First hole band in a continuum model of alternately twisted trilayer MoS₂ at 2°, with a 20 meV bias

Take a moiré period of 9.1 nm and a mass of 0.55 mₑ, rounded so that a wave p = (h, j), in reciprocal vectors 60° apart, costs 44|p|² = 44(h² + hj + j²) meV. Summing over g = (1, 0), (−1, 1), (0, −1), and with illustrative couplings, one valley's holes see −16 Σ cos(g·r + 90°) + 10 in layer 1, −32 Σ cos(g·r − 90°) in layer 2 and −16 Σ cos(g·r + 90°) − 10 in layer 3. Tunnelling out of layer 2 multiplies by −9 Σ exp(iq·r), over q = (−1/3, −1/3), (2/3, −1/3), (−1/3, 2/3). Bloch vector k has p = k + G + K in layers 1 and 3 and k + G − K in layer 2, with K = (1/3, 1/3). G is any reciprocal vector. With bands E₁(k) ≤ E₂(k) ≤ …, bound the first one's width W and the gap Δ = min E₂ − max E₁, and test whether the band is topological.

Bounds not marked as approximate are rounded outwards (lower ones down, upper ones up), scaled squared distances up and margins down. Percentages and bounds on W and Δ come from the printed numbers.

The potential is at least −83.2 and the tunnelling at most 38.2 in norm, so H ≥ 44|p|² − 121.4. Using that on the waves beyond a cutoff, in the Schur complement, gives a lower matrix to set against Ritz's. At Γ and ±K, combine each wave with its turns by 120°, which takes (1, 0) to (−1, 1), and by 240°, weighted by 1, ωᵐ and ω²ᵐ, with ω = exp(2πi/3). H conserves this rotation index m, and the waves with |p|² ≤ 1/3 give these small matrices:

k | m | layer: diagonal entry | size of coupling | lowest level ≤ | with more waves
Γ | 0 | 1: 44/3 + 10 − 16 cos 90° = 74/3; 2: 44/3 − 32 cos 90° = 44/3; 3: 44/3 − 10 − 16 cos 90° = 14/3 | 18, 18 | −12.68 | [−16.52, −16.51]
Γ | 1 | 1: 44/3 + 10 − 16 cos 210° ≈ 38.52; 2: 44/3 − 32 cos 210° ≈ 42.38; 3: 44/3 − 10 − 16 cos 210° ≈ 18.52 | 9, 9 | 15.12 | [−1.98, −1.97]
Γ | 2 | 1: 44/3 + 10 − 16 cos 330° ≈ 10.81; 2: 44/3 − 32 cos 330° ≈ −13.05; 3: 44/3 − 10 − 16 cos 330° ≈ −9.19 | 9, 9 | −21.89 | [−31.33, −31.32]
K | 0 | 1: 44/3 + 10 − 16 cos 90° = 74/3; 2: 0; 3: 44/3 − 10 − 16 cos 90° = 14/3 | 9√3, 9√3 | −17.02 | [−34.06, −34.05]
K | 1 | 1: 44/3 + 10 − 16 cos 330° ≈ 10.8103; 3: 44/3 − 10 − 16 cos 330° ≈ −9.1897 | 0 | −9.18 | [−15.68, −15.67]
K | 2 | 1: 44/3 + 10 − 16 cos 210° ≈ 38.523; 3: 44/3 − 10 − 16 cos 210° ≈ 18.523 | 0 | 18.53 | [1.28, 1.29]
−K | 0 | 1: 10; 2: 44/3 − 32 cos 90° = 44/3; 3: −10 | 9√3, 9√3 | −19.41 | [−25.37, −25.36]
−K | 1 | 2: 44/3 − 32 cos 330° ≈ −13.046 | – | −13.04 | [−30.78, −30.77]
−K | 2 | 2: 44/3 − 32 cos 210° ≈ 42.38 | – | 42.38 | [4.56, 4.57]

In the whole zone |k| ≤ 1/√3, and one lower matrix serves for all levels below −14 if the omitted waves lie higher:

waves | omitted waves at least | upper − lower for E₁ and E₂ at the corners
36 | 44(√(13/3) − 1/√3)² − 121.4 ≈ −22 | no bound
63 | 44(√(19/3) − 1/√3)² − 121.4 ≈ 44 | up to about 0.82
108 | 44(√(31/3) − 1/√3)² − 121.4 ≈ 185 | up to about 0.0099
162 | 44(√(49/3) − 1/√3)² − 121.4 ≈ 407 | up to about 5.8×10⁻⁵

The rotations and a mirror with complex conjugation leave 1/6 of the zone, a triangle with corners Γ = (0, 0), K′ = (2/3, −1/3) and K = (1/3, 1/3) (K′ is equivalent to −K). Cut it into cells, and let μ ≤ E₁ be the lower matrix's least eigenvalue. For any point c, μ − 44|k − c|² is concave in k, so its least value at the corners bounds the whole cell. With rounded entries, four triangles give E₁ ≥ −35.74:

corners | μ there | c | 44 × squared distance to c | least difference
Γ, (1/3, −1/6), (1/6, 1/6) | −31.33, −31.62, −32.74 | (0.18, 0.05) | 1.94, 1.64, 0.54 | −33.28
(1/6, 1/6), (1/3, −1/6), K | −32.74, −31.62, −34.06 | (0.33, 0.14) | 1.02, 4.10, 1.68 | −35.74
(1/3, −1/6), (1/2, 0), K | −31.62, −32.68, −34.06 | (0.33, 0.14) | 4.10, 1.09, 1.68 | −35.74
(1/3, −1/6), K′, (1/2, 0) | −31.62, −30.78, −32.68 | (0.46, −0.08) | 1.52, 2.40, 0.50 | −33.18

From above, freeze each cell's lowest state at its centre. Its energy is convex in k, so the corners prove E₁ ≤ −28.33:

corners | frozen state's energy there
Γ, (1/3, −1/6), (1/6, 1/6) | −29.82, −30.44, −31.18
(1/6, 1/6), (1/3, −1/6), K | −32.45, −28.38, −32.01
(1/3, −1/6), (1/2, 0), K | −28.33, −32.40, −32.06
(1/3, −1/6), K′, (1/2, 0) | −30.35, −29.19, −31.16

E₂ is bounded from below like E₁, after adding to the lower matrix a large multiple of the projector on the centre's lowest state, which has rank one. Conversely, E₁ ≤ −34.05633 at K, E₁ ≥ −30.77084 at −K and E₂ ≤ −25.36099 at K′, so Δ ≤ 5.40985 and W ≥ 3.28549. The slack is the distance to that, as a share of it. Now bisect the worst cell repeatedly, each half keeping its parent's bound if that is better. Here the corner values and distances aren't rounded.

triangles, at most | min E₁ ≥ | max E₁ ≤ | min E₂ ≥ | W ≤ | slack | time
4 | −35.72 | −28.33 | −25.73 | 7.39 | 125% | 0.8 s
16 | −34.08 | −30.53 | −25.37 | 3.55 | 8.1% | 3.7 s
64 | −34.05635 | −30.77079 | −25.36113 | 3.28556 | 0.0021% | 9.7 s

So 3.28549 ≤ W ≤ 3.28556 and 5.40966 ≤ Δ ≤ 5.40985 meV. The band is isolated, with Δ/W ≥ 1.6, and has m = 2, 0 and 1 at Γ, K and −K. Up to sign, their sum is the Chern number modulo 3, so that is a multiple of 3, perhaps zero.

As the bias (half of which is added to layer 1, and half taken from the last layer) varies from its 20 meV, these are the lowest state's m and the least margin by which it lies below the next:

bias | Γ | K | −K
0 | 2, by 16 | 0, by 26 | 1, by 9.2
5 | 2, by 16 | 0, by 25 | 1, by 8.9
15 | 2, by 15 | 0, by 20 | 1, by 6.9
40 | 2, by 8.6 | 0, by 9.3 | 0, by 2.2
80 | 2, by 10 | 1, by 5.1 | 0, by 19

So bands 1 and 2 touch at −K between 15 and 40, and at K between 40 and 80.